A donor in a prolate valley and a magnetic field

The masses along x, y and z are 1, 1 and 20. In effective atomic units H = ½(p_x + A_x)² + ½(p_y + A_y)² + 0.025p_z² − 1/r, with A = ½(−y, x, 0) for a field B = 1. Enclose E, the lowest level with L_z = m = −2 and even parity under z → −z, in the 3D continuum.

Bounds are rounded outwards (lower ones down, upper ones up). Gaps and percentages come from the printed numbers.

Without the attraction the spectrum starts at E₀ = 0.5, the lowest Landau level.

Lowering every inverse mass to 0.05 and dropping the harmonic term leaves a Coulomb level with n = 3, so E ≥ −1/(2·0.05·3²) − 1 ≥ −2.1112. The kinetic energy contains 0.025(p_x² + p_y² + p_z²) and 0.475(p_x² + p_y²). Each can take part of the charge, as a Coulomb problem in 3 and 2 dimensions with n ≥ 3 and 5/2. Shares in the ratio 0.45 : 5.9375 give E ≥ −1/12.775 − 1 ≥ −1.0783. From above, the trial function r² e^(−λr) with nℓ = 3d has ⟨H⟩ = (121/280)λ² − (1/3)λ − 1 + 1.5/λ², and λ = 1.5 gives E ≤ 0.1390.

To prove E ≥ ε, show that H − ε has no negative eigenvalue. For a share t of the kinetic energy, write H − ε = [t(p² + λ²)/2 − 1/r] + W. The bracket is diagonal in the Sturmians, which are Coulomb functions with the common exponent λ and ⟨1/r⟩ = 1. Its entries are tλn − 1, with n = radial nodes + ℓ + 1, so only the first few are negative. W is a sum of squares ‖Xψ‖². Projecting each Xψ on a few Sturmians can only lower it, and leaves a finite matrix (Bazley–Fox).

Take t = 0.05, λ = 4.4 and ε = −0.0591, so that W = 0.475|p_x − ip_y − ½i(x − iy)|² + 0.00625(x² + y²) + 0.0001 in this sector, where |X|² means X†X. Drop the last term, which is positive. Let c₁ to c₈ be ψ's coefficients on (nℓ) = 3d, 4d, 5d, 5g, 6d, 6g, 7d, 7g. The bracket is nonnegative on all others, and on these it gives
  −0.34c₁² − 0.12c₂² + 0.1c₃² + 0.1c₄² + 0.32c₅² + 0.32c₆² + 0.54c₇² + 0.54c₈².
Projected on n ≤ 5, the term in |p_x − ip_y − ½i(x − iy)|² adds
  4.304(c₁ + 0.4744c₂ − 0.2327c₃ + 0.3015c₄ − 0.1615c₅ + 0.1029c₆ + 0.01006c₇ − 0.005860c₈)²
  + 3.460(c₂ + 0.2583c₃ − 0.04750c₄ − 0.5308c₅ + 0.3432c₆ + 0.03017c₇ − 0.01758c₈)².
The term in x² + y² adds
  0.002641(c₁ − (√6/2)c₂ + (√21/7)c₃ − (5√7/42)c₄ − (√14/28)c₅ + (√70/84)c₆)²
  + 0.003962(c₂ − (3√14/7)c₃ + (5√42/189)c₄ + (3√21/14)c₅ − 0.3524c₆ − (√21/21)c₇ + 0.1271c₈)²
  + 0.002289(c₃ − (31√6/52)c₅ + (3√6/13)c₇)²
  + 0.002649(c₄ − (7√10/26)c₆ + (2√55/65)c₈)²
  + 5.333e-4(c₅ − 0.6667c₇)²
  + 0.001707(c₆ − (√22/11)c₈)².
The sum has the diagonal 3.97, 4.32, 0.578, 0.502, 1.42, 0.777, 0.545, 0.542. Eliminating c₈ down to c₁ gives the pivots 0.542, 0.545, 0.773, 0.778, 0.491, 0.212, 0.609, 0.070. With no negative pivots, E ≥ −0.0591.

Now every square is projected on n ≤ N + 1 and ℓ ≤ max ℓ + 1. The upper bound is Rayleigh–Ritz's on n ≤ N, with its own λ, and both are checked in interval arithmetic.
N | max ℓ | functions | λ | t | lower | upper | gap/binding | seconds, given λ
3 | 2 | 1 | 5 | 0.049 | −0.21 | 0.139 | 0.77 | 0.02
4 | 3 | 2 | 4 | 0.049 | −0.046 | 0.080 | 0.28 | 0.03
5 | 4 | 4 | 3.5 | 0.049 | 0.038 | 0.063 | 0.055 | 0.02
7 | 6 | 9 | 3.5 | 0.049 | 0.04901 | 0.0514 | 0.0053 | 0.02
9 | 8 | 16 | 3.5 | 0.049 | 0.049441 | 0.04973 | 6.4e-4 | 0.03
12 | 11 | 30 | 4 | 0.047 | 0.0494795 | 0.049510 | 6.8e-5 | 0.03
16 | 15 | 56 | 4 | 0.047 | 0.04948269 | 0.04948361 | 2.0e-6 | 0.03
22 | 19 | 108 | 5 | 0.032 | 0.049482794 | 0.049482826 | 7.1e-8 | 0.05
The binding energy obeys 0.450517174 ≤ E₀ − E ≤ 0.450517206, and relative gaps use its lower end. The earlier lower bounds fall short of the best upper one by 480% (heaviest mass), 250% (split charge) and 24% (the worked projection).

At N = 12 and ε = 0.0494795, W = 0.4765|p_x − ip_y − ½i(x − iy)|² + 0.005875(x² + y²) + 0.0015p_z² + 0.0040205. Without the term in |p_x − ip_y − ½i(x − iy)|², the bound is −0.75; without x² + y², the bound is 0.018; without p_z², the bound is 0.0483.

Keeping only the lowest angular momenta, at N = 12 and the same λ, with t searched afresh:
max ℓ | its weight in ψ at N = 22 (uncertified) | lower | upper
2 | 0.9142 | −0.42 | 0.063
4 | 0.0768 | 0.0474 | 0.0524
6 | 0.0080 | 0.04930 | 0.05011
8 | 8.9e-4 | 0.049460 | 0.04961

The best Ritz function's moments (uncertified), with the first trial's in brackets, are ⟨1/r⟩ ≈ 0.489 (0.500), ⟨x² + y²⟩ ≈ 5.18 (5.33), ⟨z²⟩ ≈ 0.335 (0.889), ⟨p_x² + p_y²⟩ ≈ 1.75 (1.93) and ⟨p_z²⟩ ≈ 0.756 (0.321).

Other levels, bounded the same way:
sector | level | lower | upper | level − E ≥ | ≤
m = 0, even in z | 1 | −0.96433 | −0.96430 | −1.01382 | −1.01378
m = 0, odd in z | 1 | −0.34818 | −0.34812 | −0.39767 | −0.39760
m = −1, even in z | 1 | −0.11665 | −0.11664 | −0.16614 | −0.16612

Varying B:
B | E₀ | binding at least | at most
0.3 | 0.15 | 0.26248 | 0.26249
0.7 | 0.35 | 0.38298 | 0.38302
1 | 0.5 | 0.45051 | 0.45052
1.4 | 0.7 | 0.52562 | 0.52565